Testing second-order perturbation theory for a quadratic-plus-quartic potential in four dimensions

(a) A particle in four dimensions has H = −∇² + V with V = r⁴/20 + r² (ħ²/2m = 1). E₀ is its lowest energy with angular momentum ℓ = 3. Let C be the energy through second order in P = r⁴/20. First order is too high and the second-order term is negative, which suggests E₀ ≥ C. Prove or refute this.
(b) As in (a), with V = r⁴/10 + r² and P = r⁴/10.
(c) As in (a), with V = r⁴/3 + r² and P = r⁴/3.

Bounds are rounded outwards (lower ones down, upper ones up), and in the proof C is rounded towards E₀. Gaps and percentages come from the rounded numbers as printed.

(a) Writing ψ = r³Yf(r), with Y a spherical harmonic, makes f a radial function in 10 dimensions, with ∇²f = f″ + 9f′/r and weight r⁹.

Without P the state is φ = e^(−r²/2), at energy 10. Averaging over the normalized φ², ⟨rⁿ⁺²⟩/⟨rⁿ⟩ = (n + 10)/2, so ⟨r²⟩ = 5, ⟨r⁴⟩ = 30, ⟨r⁶⟩ = 210 and ⟨r⁸⟩ = 1680. Then the first order is ⟨r⁴/20⟩ = 3/2. The correction gφ solves −∇²g + 2rg′ = 3/2 − r⁴/20, and matching powers gives g = −r⁴/160 − 3r²/40. The second order is
  ⟨g(P − 3/2)⟩ = ⟨−r⁸/3200 − 3r⁶/800 + 3r⁴/320 + 9r²/80⟩ = −21/40 − 63/80 + 9/32 + 9/16 = −15/32
so C = 10 + 3/2 − 15/32 = 353/32 < 11.0313.

For real W(r), integrating ‖f′ + Wf‖² by parts gives H = A†A + U, with A = d/dr + W and U = V + div W − W², where div W = W′ + 9W/r (it is enough to treat f that vanish near r = 0). As A†A ≥ 0, E₀ ≥ inf U, and a number lies under U if the difference can be written with no negative term. With W = ar, U = r⁴/20 + (1 − a²)r² + 10a, and inf U is largest near a = 1.19. For W = 19r/16,
  div W = 95/8 and W² = 361r²/256
  U = r⁴/20 − 105r²/256 + 95/8
  U − 331/30 = r⁴/20 − 105r²/256 + 101/120 = (1/20)(r² − 525/128)² + 517/983040 ≥ 0
so E₀ ≥ 331/30 > 11.0333. That exceeds C, so the claim is true here.

Upper bound. The mean energy of any trial state is at least E₀. The state f = e^(−ar²/2) has ⟨rⁿ⁺²⟩/⟨rⁿ⟩ = (n + 10)/(2a), and kinetic energy 5a. So ⟨H⟩ = 5a + 3/(2a²) + 5/a, which has a minimum near a = 1.22, and a = 6/5 gives E₀ ≤ 6 + 25/24 + 25/6 = 269/24 < 11.2084.

A more flexible state does better. Take f = (1 + r²/6)φ with φ = e^(−7r²/10), so that f′/φ = −7r³/30 − 16r/15. Averaging over the normalized φ², ⟨rⁿ⁺²⟩/⟨rⁿ⟩ = 5(n + 10)/14, so ⟨r²⟩ = 25/7, ⟨r⁴⟩ = 750/49, ⟨r⁶⟩ = 3750/49 and ⟨r⁸⟩ = 150000/343. Then
  norm = ⟨r⁴/36 + r²/3 + 1⟩ = 125/294 + 25/21 + 1 = 769/294
  kinetic = ⟨49r⁶/900 + 112r⁴/225 + 256r²/225⟩ = 25/6 + 160/21 + 256/63 = 1997/126
  potential = ⟨r⁸/720 + 2r⁶/45 + 23r⁴/60 + r²⟩ = 625/1029 + 500/147 + 575/98 + 25/7 = 9225/686
and E₀ ≤ (1997/126 + 9225/686)/(769/294) < 11.2006.

So 11.0333 ≤ E₀ ≤ 11.2006, a gap of 1.5% of the height above the bottom of the well. Numerically (uncertified) E₀ ≈ 11.19992. On the same scale the lower bound misses it by 1.5%, and the upper bounds 11.2084 and 11.2006 by 0.076% and 0.0061%. C = 11.03125 lies below the numerical E₀ by 1.5% of that scale.

(b) Without P the state is φ = e^(−r²/2), at energy 10. Averaging over the normalized φ², ⟨rⁿ⁺²⟩/⟨rⁿ⟩ = (n + 10)/2, so ⟨r²⟩ = 5, ⟨r⁴⟩ = 30, ⟨r⁶⟩ = 210 and ⟨r⁸⟩ = 1680. Then the first order is ⟨r⁴/10⟩ = 3. The correction gφ solves −∇²g + 2rg′ = 3 − r⁴/10, and matching powers gives g = −r⁴/80 − 3r²/20. The second order is
  ⟨g(P − 3)⟩ = ⟨−r⁸/800 − 3r⁶/200 + 3r⁴/80 + 9r²/20⟩ = −21/10 − 63/20 + 9/8 + 9/4 = −15/8
so C = 10 + 3 − 15/8 = 89/8 = 11.125.

With W = ar, U = r⁴/10 + (1 − a²)r² + 10a, and inf U is largest near a = 1.32. For W = 4r/3,
  div W = 40/3 and W² = 16r²/9
  U = r⁴/10 − 7r²/9 + 40/3
  U − 59/5 = r⁴/10 − 7r²/9 + 23/15 = (1/10)(r² − 35/9)² + 17/810 ≥ 0
so E₀ ≥ 59/5 = 11.8. That exceeds C, so the claim is true here.

Upper bound. The state f = e^(−ar²/2) has ⟨rⁿ⁺²⟩/⟨rⁿ⟩ = (n + 10)/(2a), and kinetic energy 5a. So ⟨H⟩ = 5a + 3/a² + 5/a, which has a minimum near a = 1.37, and a = 4/3 gives E₀ ≤ 20/3 + 27/16 + 15/4 = 581/48 < 12.105.

A more flexible state does better. Take f = (1 + r²/5)φ with φ = e^(−4r²/5), so that f′/φ = −8r³/25 − 6r/5. Averaging over the normalized φ², ⟨rⁿ⁺²⟩/⟨rⁿ⟩ = 5(n + 10)/16, so ⟨r²⟩ = 25/8, ⟨r⁴⟩ = 375/32, ⟨r⁶⟩ = 13125/256 and ⟨r⁸⟩ = 65625/256. Then
  norm = ⟨r⁴/25 + 2r²/5 + 1⟩ = 15/32 + 5/4 + 1 = 87/32
  kinetic = ⟨64r⁶/625 + 96r⁴/125 + 36r²/25⟩ = 21/4 + 9 + 9/2 = 75/4
  potential = ⟨r⁸/250 + 2r⁶/25 + r⁴/2 + r²⟩ = 525/512 + 525/128 + 375/64 + 25/8 = 7225/512
and E₀ ≤ (75/4 + 7225/512)/(87/32) = 16825/1392 < 12.087.

So 11.800 ≤ E₀ ≤ 12.087, a gap of 2.4% of the height above the bottom of the well. Numerically (uncertified) E₀ ≈ 12.0845. On the same scale the lower bound misses it by 2.4%, and the upper bounds 12.105 and 12.087 by 0.17% and 0.021%. C = 11.125 lies below the numerical E₀ by 7.9% of that scale.

(c) Without P the state is φ = e^(−r²/2), at energy 10. Averaging over the normalized φ², ⟨rⁿ⁺²⟩/⟨rⁿ⟩ = (n + 10)/2, so ⟨r²⟩ = 5, ⟨r⁴⟩ = 30, ⟨r⁶⟩ = 210 and ⟨r⁸⟩ = 1680. Then the first order is ⟨r⁴/3⟩ = 10. The correction gφ solves −∇²g + 2rg′ = 10 − r⁴/3, and matching powers gives g = −r⁴/24 − r²/2. The second order is
  ⟨g(P − 10)⟩ = ⟨−r⁸/72 − r⁶/6 + 5r⁴/12 + 5r²⟩ = −70/3 − 35 + 25/2 + 25 = −125/6
so C = 10 + 10 − 125/6 = −5/6 < −0.833.

With W = ar, U = r⁴/3 + (1 − a²)r² + 10a, and inf U is largest near a = 1.72. For W = 5r/3,
  div W = 50/3 and W² = 25r²/9
  U = r⁴/3 − 16r²/9 + 50/3
  U − 386/27 = r⁴/3 − 16r²/9 + 64/27 = (1/3)(r² − 8/3)² ≥ 0
so E₀ ≥ 386/27 > 14.296. That exceeds C, so the claim is true here.

Upper bound. Take f = φ = √r·e^(−r²), so that f′/φ = 1/(2r) − 2r. Averaging over the normalized φ², ⟨rⁿ⁺²⟩/⟨rⁿ⟩ = (n + 11)/4, so ⟨1/r²⟩ = 4/9, ⟨r²⟩ = 11/4 and ⟨r⁴⟩ = 143/16. Then
  kinetic = ⟨4r² − 2 + 1/(4r²)⟩ = 11 − 2 + 1/9 = 82/9
  potential = ⟨r⁴/3 + r²⟩ = 143/48 + 11/4 = 275/48
and E₀ ≤ 82/9 + 275/48 = 2137/144 < 14.841.

So 14.296 ≤ E₀ ≤ 14.841, a gap of 3.7% of the height above the bottom of the well. Numerically (uncertified) E₀ ≈ 14.8273. On the same scale the lower bound misses it by 3.6%, and the upper by 0.092%. C ≈ −0.8333 lies below the numerical E₀ by 106% of that scale.